Sobolev-type inequalities for a three-term power-law potential in five dimensions

(a) A particle in five dimensions has H = −∇² + V with V = r⁴/4 + r³/2 − 10/r (ħ²/2m = 1). E₀ is its lowest energy with angular momentum ℓ = 1. Bound E₀ from below by integrals over the classically allowed region.
(b) As in (a), with ℓ = 2.

Bounds are rounded outwards (lower ones down, upper ones up), and integrals are rounded up. Gaps and percentages come from the rounded numbers as printed.

(a) Writing ψ = rYf(r), with Y a spherical harmonic, makes f a radial function in 7 dimensions, with ∇²f = f″ + 6f′/r and weight r⁶.

On the line, a well −v binds with energy at most κ², where κ^(2p − 1) = Cₚ∫vᵖ, C₁ = 1/2, C₂ = 3/16 and C₃ = 5/36 (Keller's sharp form of Sobolev's inequality). In the variable ln r, H ≥ μ says that the well r²(μ − V) binds with κ ≤ 5/2. V increases, so for μ = V(R) it is enough that Cₚ∫r^(2p − 1)(μ − V)ᵖ dr over (0, R) is at most (5/2)^(2p − 1).

With r = Rs, μ − V = a(1 − s⁴) + b(1 − s³) + k(1/s − 1), where a = R⁴/4, b = R³/2 and k = 10/R. Let Iₚ = ∫r^(2p − 1)(μ − V)ᵖ over (0, R).

I₁ = R²(a/3 + 3b/10 + k/2) = R⁶/12 + 3R⁵/20 + 5R. At R = 0.9, with each term rounded up, that is at most 0.045 + 0.089 + 4.5 = 4.634, within the allowed 5, so E₀ ≥ (1/4)·0.9⁴ + (1/2)·0.9³ − 10/0.9 > −10.59.

I₂ = R⁴(a²/12 + 45ab/308 + 11ak/84 + 9b²/140 + 5bk/42 + k²/12) = R¹²/192 + 45R¹¹/2464 + 9R¹⁰/560 + 55R⁷/168 + 25R⁶/42 + 25R²/3. At R = 1.77, with each term rounded up, that is at most 4.93 + 9.76 + 4.86 + 17.82 + 18.31 + 26.11 = 81.79, within the allowed 250/3, so E₀ ≥ (1/4)·1.77⁴ + (1/2)·1.77³ − 10/1.77 > −0.43.

I₃ = R⁶(8a³/315 + 1532a²b/23205 + 68a²k/1365 + 179ab²/3120 + 23abk/260 + ak²/24 + b³/60 + 13b²k/330 + 4bk²/105 + k³/60) = R¹⁸/2520 + 383R¹⁷/185640 + 179R¹⁶/49920 + R¹⁵/480 + 17R¹³/546 + 23R¹²/208 + 13R¹¹/132 + 25R⁸/24 + 40R⁷/21 + 50R³/3. At R = 1.795, with each term rounded up, that is at most 14.9 + 43.1 + 41.7 + 13.5 + 62.6 + 123.8 + 61.4 + 112.3 + 114.4 + 96.4 = 684.1, within the allowed 5625/8, so E₀ ≥ (1/4)·1.795⁴ + (1/2)·1.795³ − 10/1.795 > −0.09.

Upper bound. The mean energy of any trial state is at least E₀. The state f = e^(−a²r²/2) has ⟨rⁿ⁺²⟩/⟨rⁿ⟩ = (n + 7)/(2a²) and ⟨r⟩ = 16/(5√π·a), and kinetic energy 7a²/2. So ⟨H⟩ = 7a²/2 + 63/(16a⁴) + 32/(5√π·a³) − 32a/(3√π), which has a minimum near a = 1.49, and a = 3/2 gives E₀ ≤ 63/8 + 7/9 + 256/(135√π) − 16/√π < 0.70.

So −0.09 ≤ E₀ ≤ 0.70, a gap of 10% of the kinetic energy (7.90). Numerically (uncertified) E₀ ≈ 0.614. On the same scale the lower bounds −10.59, −0.43 and −0.09 miss it by 142%, 13% and 8.9%, and the upper by 1.1%.

(b) Writing ψ = r²Yf(r), with Y a spherical harmonic, makes f a radial function in 9 dimensions, with ∇²f = f″ + 8f′/r and weight r⁸.

In the variable ln r, H ≥ μ says that the well r²(μ − V) binds with κ ≤ 7/2. V increases, so for μ = V(R) it is enough that Cₚ∫r^(2p − 1)(μ − V)ᵖ dr over (0, R) is at most (7/2)^(2p − 1).

With r = Rs, μ − V = a(1 − s⁴) + b(1 − s³) + k(1/s − 1), where a = R⁴/4, b = R³/2 and k = 10/R.

I₁ = R²(a/3 + 3b/10 + k/2) = R⁶/12 + 3R⁵/20 + 5R. At R = 1.2, with each term rounded up, that is at most 0.249 + 0.374 + 6 = 6.623, within the allowed 7, so E₀ ≥ (1/4)·1.2⁴ + (1/2)·1.2³ − 10/1.2 = −13033/1875 > −6.951.

I₂ = R⁴(a²/12 + 45ab/308 + 11ak/84 + 9b²/140 + 5bk/42 + k²/12) = R¹²/192 + 45R¹¹/2464 + 9R¹⁰/560 + 55R⁷/168 + 25R⁶/42 + 25R²/3. At R = 2.05, with each term rounded up, that is at most 28.7 + 49.1 + 21.1 + 49.9 + 44.2 + 35.1 = 228.1, within the allowed 686/3, so E₀ ≥ (1/4)·2.05⁴ + (1/2)·2.05³ − 10/2.05 > 3.844.

I₃ = R⁶(8a³/315 + 1532a²b/23205 + 68a²k/1365 + 179ab²/3120 + 23abk/260 + ak²/24 + b³/60 + 13b²k/330 + 4bk²/105 + k³/60) = R¹⁸/2520 + 383R¹⁷/185640 + 179R¹⁶/49920 + R¹⁵/480 + 17R¹³/546 + 23R¹²/208 + 13R¹¹/132 + 25R⁸/24 + 40R⁷/21 + 50R³/3. At R = 2.085, with each term rounded up, that is at most 221 + 549 + 458 + 128 + 439 + 747 + 319 + 373 + 327 + 152 = 3713, within the allowed 151263/40, so E₀ ≥ (1/4)·2.085⁴ + (1/2)·2.085³ − 10/2.085 > 4.460.

Upper bound. The state f = e^(−a²r²/2) has ⟨rⁿ⁺²⟩/⟨rⁿ⟩ = (n + 9)/(2a²) and ⟨r⟩ = 128/(35√π·a), and kinetic energy 9a²/2. So ⟨H⟩ = 9a²/2 + 99/(16a⁴) + 64/(7√π·a³) − 64a/(7√π), which has a minimum near a = 1.43, and a = 17/12 gives E₀ ≤ 289/32 + 128304/83521 + 110592/(34391√π) − 272/(21√π) < 5.075.

So 4.460 ≤ E₀ ≤ 5.075, a gap of 6.6% of the kinetic energy (9.29). Numerically (uncertified) E₀ ≈ 5.0540. On the same scale the lower bounds −6.951, 3.844 and 4.460 miss it by 129%, 13% and 6.4%, and the upper by 0.23%.